Delsarte–Yudin bounds for 96 particles on the sphere S²¹ with the Riesz repulsion 1/r²

N = 96 classical particles lie on the unit sphere in ℝ²², and r is the chord between two. The energy E sums 1/r² over all 4560 pairs, and E₀ is its minimum.

Bounds are rounded outwards (lower ones down, upper ones up). Gaps come from the printed bounds, and shares of the gap are rounded so that they add up.

With t = x·y = 1 − r²/2, a pair has f(t) = 1/(2 − 2t). The zonal polynomials of S²¹ are P₁ = t, P₂ = (22t² − 1)/21, P₃ = (8t³ − t)/7, P₄ = (208t⁴ − 48t² + 1)/161, … By the addition theorem, each structure factor S_k = 1 + (1/48) Σ_pairs P_k(t) is a sum of squares. For h = Σ c_k P_k,
E = 4608 c₀ − 48 h(1) + Σ_pairs (f − h) + 48 Σ_(k≥1) c_k S_k,
so E₀ ≥ 4608 c₀ − 48 h(1) if h ≤ f and c₁, c₂, … ≥ 0.

Where should h touch f? The uniform moments are ⟨t^j⟩ = 0, 1/22, 0, 1/176, … If S₁ to S_m vanished, a particle's 95 partners would have Σ t^j = 96⟨t^j⟩ − 1 = −1, 37/11, −1, −5/11, … up to j = m. Rule m, the Gauss or Radau quadrature for these sums, puts w partners at each root t of a polynomial. As f's derivatives are nonnegative, its Hermite interpolant there is an h ≤ f. Each has c_k ≥ 0, and proves E₀ ≥ 48 Σ w f. The last column is the rule's own 1 + Σ w P_(m+1)(t), which no real configuration can make negative. All entries are calculated from the unrounded t and w.
m | polynomial | t (w) | f(t) | lower bound | S_(m+1)
1 | 95t + 1 | −0.011 (95) | 0.4948 | 2256.2 | −3.5
2 | (t + 1)(517t − 13) | −1 (3.31), 0.025 (91.69) | 0.2500, 0.5129 | 2297.0 | −2.6
3 | 803t² + 231t − 26 | −0.374 (20.01), 0.087 (74.99) | 0.3638, 0.5474 | 2319.69 | 1.1
At m = 4 the rule needs w = −4.2 at t = −1. Rule 3 has S₅ = 1.3, S₆ = 0.95, S₇ = 0.93, S₈ = 1.0, S₉ = 1.0, and nothing negative up to k = 16, so by duality those degrees add nothing.

For an explicit h of degree 3, round the nodes to −0.4, −0.4, 0.1, 0.1 (doubled where h is tangent). Calculated unrounded and shown to 5 decimals, f's divided differences are
order 0: 0.35714, 0.35714, 0.55556, 0.55556
order 1: 0.2551, 0.39683, 0.61728
order 2: 0.28345, 0.44092
order 3: 0.31494
h = 0.35714 + 0.2551(t + 0.4) + 0.28345(t + 0.4)² + 0.31494(t + 0.4)²(t − 0.1)
= 0.4995 + 0.50705t + 0.50391t² + 0.31494t³
= 0.5224 + 0.54642 P₁ + 0.481 P₂ + 0.27557 P₃.
Here f − h = (t + 0.4)²(t − 0.1)² f⁽⁴⁾(ξ)/24 ≥ 0, h(1) = 1.8254 and E₀ ≥ 2319.6.

The best of 351 numerical descents has, numerically, 6 kinds of site (32 + 32 + 12 + 8 + 8 + 4), with t from −0.382 to 0.122. Its verified energy gives 2319.69 ≤ E₀ ≤ 2320.75. Random positions average 2400.00, so the correlation energy (the amount that the upper bound saves) is 79.25. Relative to the correlation energy, the gap is 81% at degree 1, 30% at 2 and 1.3% at 3.

Of the remaining gap of 1.06, Σ (f − h) supplies 6.3% (all shares are uncertified, and from unrounded values). Here the trial's pairs are assigned to the relaxed optimum's nearest shell in t:
r | partners, relaxed | partners, trial | share of gap
1.352 | 75.0 | 73.92 | 5.0%
1.658 | 20.0 | 21.08 | 1.3%
The S_k supply 93.7%. Forbidding P_k at degree 3 adds the last column to the relative gap. A 0 means zero within the solvers' tolerance.
k | c_k | relaxed S_k | trial S_k | share of gap | loss
1 | 0.545 | 0 | 1.4×10⁻⁶ | under 0.1% | 851%
2 | 0.477 | 0 | 0.0063 | 13.7% | 80%
3 | 0.278 | 0 | 0.063 | 80.0% | 29%

No slack term can exceed the gap, so a ground state has every r ≥ 0.63 (by interval bounds on the last f − h; the trial's least is 1.325) and S₁ ≤ 1.06/(48c₁) ≤ 0.041, or |Σx| ≤ 2.0.